Klein–Gordon levels of a spinless particle in the Gaussian well, from both sides

In the continuum in three dimensions (ħ = c = 1, unit mass), (E − V)²ψ = (1 − ∇²)ψ with V = −0.8e^(−0.02r²). Bound the lowest positive E for ℓ = 0, ℓ = 1 and ℓ = 2. Errors are relative to the binding energy 1 − E.

Bounds are rounded outwards (lower ones down, upper ones up). Errors come from the printed numbers.

In each sector, and for any φ(r), completing a square gives 1 − ∇² ≥ M = 1 + φ′ + (2ℓ + 2)φ/r − φ². A solution needs (E − V)² ≥ M somewhere, and V ≤ 0, so E ≥ inf L with L = V + √M. From above, a trial energy E < 1 is at or above the level once ⟨(E − V)²⟩ ≥ 1 + ⟨p²⟩ in some state, so any reduced radial function u gives E ≤ ⟨V⟩ + √(1 + ⟨p²⟩ − ⟨V²⟩ + ⟨V⟩²). From a simple start, and with coefficients from convex optimization, each step adds the term that does best and can be rounded and proved in interval arithmetic, with near ties going to the shorter formula. A few of the others, picked by rank, are compared with it, using unrounded and uncertified optima. The tables give L at a few radii, the lower bound's error, and the time to round and prove it. Errors are measured from the middle of a validated node count's interval.

Take ℓ = 0.
1. With φ = 0.4, M = 0.8/r + 0.84 and L ≥ 0.37, tightest at r ≈ 2.3.
2. Adding r/(100 + r²) removes 98% of the error. That gain would be 88% as large with r/√(25 + r²) and 30% with r e^(−2r). The constant drops out. With φ = 17.9r/(100 + r²), M = 1 + 53.7/(100 + r²) − 356.21r²/(100 + r²)² and L ≥ 0.4375, tightest at r ≈ 3.0.
3. Adding r/√(100 + r²) removes 81% of the error. That gain would be 99% as large with r/(25 + r²) and 1.4% with r e^(−2r). With φ = 15.2r/(100 + r²) + 0.265r/√(100 + r²), M = 1 + 0.795/√(100 + r²) + 45.6/(100 + r²) − 0.070225r²/(100 + r²) − 8.321r²/(100 + r²)^(3/2) − 261.44r²/(100 + r²)² and L ≥ 0.4385, tightest at r ≈ 2.8 and 8.5.
4. Adding r/√(25 + r²) removes 95% of the error. That gain would be 97% as large with r/(25 + r²) and under 1% with a constant. With φ = 16.6r/(100 + r²) + 0.2186r/√(100 + r²) − 0.0486r/√(25 + r²), φ′ + 2φ/r = 16.6(300 + r²)/(100 + r²)² + 0.4372(150 + r²)/(100 + r²)^(3/2) − 0.0486(75 + 2r²)/(25 + r²)^(3/2) and L ≥ 0.438716, tightest at r ≈ 0 and 3.1.
A node count gives 0.4387279 < E < 0.4387280.
step | L(0.6) | L(1.5) | L(2.6) | L(4) | L(6) | error | time
1 | 0.680 | 0.407 | 0.372 | 0.439 | 0.597 | 12% | 20 ms
2 | 0.4396 | 0.4387 | 0.4377 | 0.4386 | 0.4482 | 0.22% | 40 ms
3 | 0.43909 | 0.43881 | 0.43852 | 0.43879 | 0.43954 | 0.041% | 0.1 s
4 | 0.438721 | 0.438730 | 0.438720 | 0.438732 | 0.438729 | 0.0021% | 0.2 s
u = r e^(−0.49r) has ⟨p²⟩ = 0.2401, ⟨V⟩ ≈ −0.6457 and ⟨V²⟩ ≈ 0.4367, so the root is about 1.1047 and E ≤ 0.459 (3.6%). u = r e^(−1.12√(r² + 36)) has ⟨p²⟩ ≈ 0.2364597, ⟨V⟩ ≈ −0.6688250 and ⟨V²⟩ ≈ 0.4570476, so the root is about 1.1075825 and E ≤ 0.438758 (0.0054%). The Schrödinger level, near 0.4491 with its rest mass, is too high by about 1.8%.

Take ℓ = 1.
1. With φ = 0.6, M = 2.4/r + 0.64 and L ≥ 0.525, tightest at r ≈ 3.4.
2. Adding r/(100 + r²) removes 97% of the error. That gain would be 84% as large with r e^(−0.1r). The constant drops out. With φ = 18.3r/(100 + r²), M = 1 + 91.5/(100 + r²) − 371.49r²/(100 + r²)² and L ≥ 0.5796, tightest at r ≈ 3.7.
3. Adding r/(25 + r²) removes 75% of the error. That gain would be 99% as large with r/√(100 + r²). With φ = 19r/(100 + r²) − 0.217r/(25 + r²), M = 1 − 1.085/(25 + r²) + 95/(100 + r²) + 0.386911r²/(25 + r²)² + 8.246r²/((100 + r²)(25 + r²)) − 399r²/(100 + r²)² and L ≥ 0.58074, tightest at r ≈ 4.2.
A node count gives 0.5811102 < E < 0.5811103.
step | L(1) | L(2.4) | L(3.6) | L(5) | L(7) | error | time
1 | 0.959 | 0.568 | 0.526 | 0.573 | 0.691 | 13% | 20 ms
2 | 0.5831 | 0.5808 | 0.5796 | 0.5814 | 0.5909 | 0.36% | 40 ms
3 | 0.58093 | 0.58106 | 0.58082 | 0.58096 | 0.58428 | 0.088% | 70 ms
u = r² e^(−0.61r) has ⟨p²⟩ = 0.3721, ⟨V⟩ ≈ −0.5646 and ⟨V²⟩ ≈ 0.3428, so the root is about 1.1611 and E ≤ 0.597 (3.8%). u = r² e^(−1.15√(r² + 36)) has ⟨p²⟩ ≈ 0.3804197, ⟨V⟩ ≈ −0.5878467 and ⟨V²⟩ ≈ 0.3594549, so the root is about 1.1689861 and E ≤ 0.581140 (0.0071%).

Take ℓ = 2.
1. With φ = 0.7, M = 4.2/r + 0.51 and L ≥ 0.666, tightest at r ≈ 4.3.
2. Adding r/(100 + r²) removes 97% of the error. That gain would be 84% as large with r e^(−0.1r). The constant drops out. With φ = 18.6r/(100 + r²), M = 1 + 130.2/(100 + r²) − 383.16r²/(100 + r²)² and L ≥ 0.7098, tightest at r ≈ 4.6.
3. Adding r/(25 + r²) removes 81% of the error. That gain would be 79% as large with r/√(25 + r²). With φ = 19.2r/(100 + r²) − 0.218r/(25 + r²), M = 1 − 1.526/(25 + r²) + 134.4/(100 + r²) + 0.388476r²/(25 + r²)² + 8.3712r²/((100 + r²)(25 + r²)) − 407.04r²/(100 + r²)² and L ≥ 0.71092, tightest at r ≈ 0 and 5.0.
A node count gives 0.711174 < E < 0.711175.
step | L(2) | L(3.2) | L(4.5) | L(6) | L(8) | error | time
1 | 0.877 | 0.698 | 0.668 | 0.711 | 0.795 | 16% | 20 ms
2 | 0.7142 | 0.7113 | 0.7099 | 0.7113 | 0.7168 | 0.48% | 40 ms
3 | 0.71137 | 0.71129 | 0.71098 | 0.71108 | 0.71226 | 0.088% | 90 ms
u = r³ e^(−0.7r) has ⟨p²⟩ = 0.49, ⟨V⟩ ≈ −0.4881 and ⟨V²⟩ ≈ 0.2641, so the root is about 1.2100 and E ≤ 0.722 (3.7%). u = r³ e^(−1.05√(r² + 25)) has ⟨p²⟩ ≈ 0.503332, ⟨V⟩ ≈ −0.507596 and ⟨V²⟩ ≈ 0.275151, so the root is about 1.218948 and E ≤ 0.71136 (0.064%).

Without the node counts, the best bounds above put the steps from one of these levels to the next between 0.14198 and 0.14243, and between 0.12978 and 0.13062.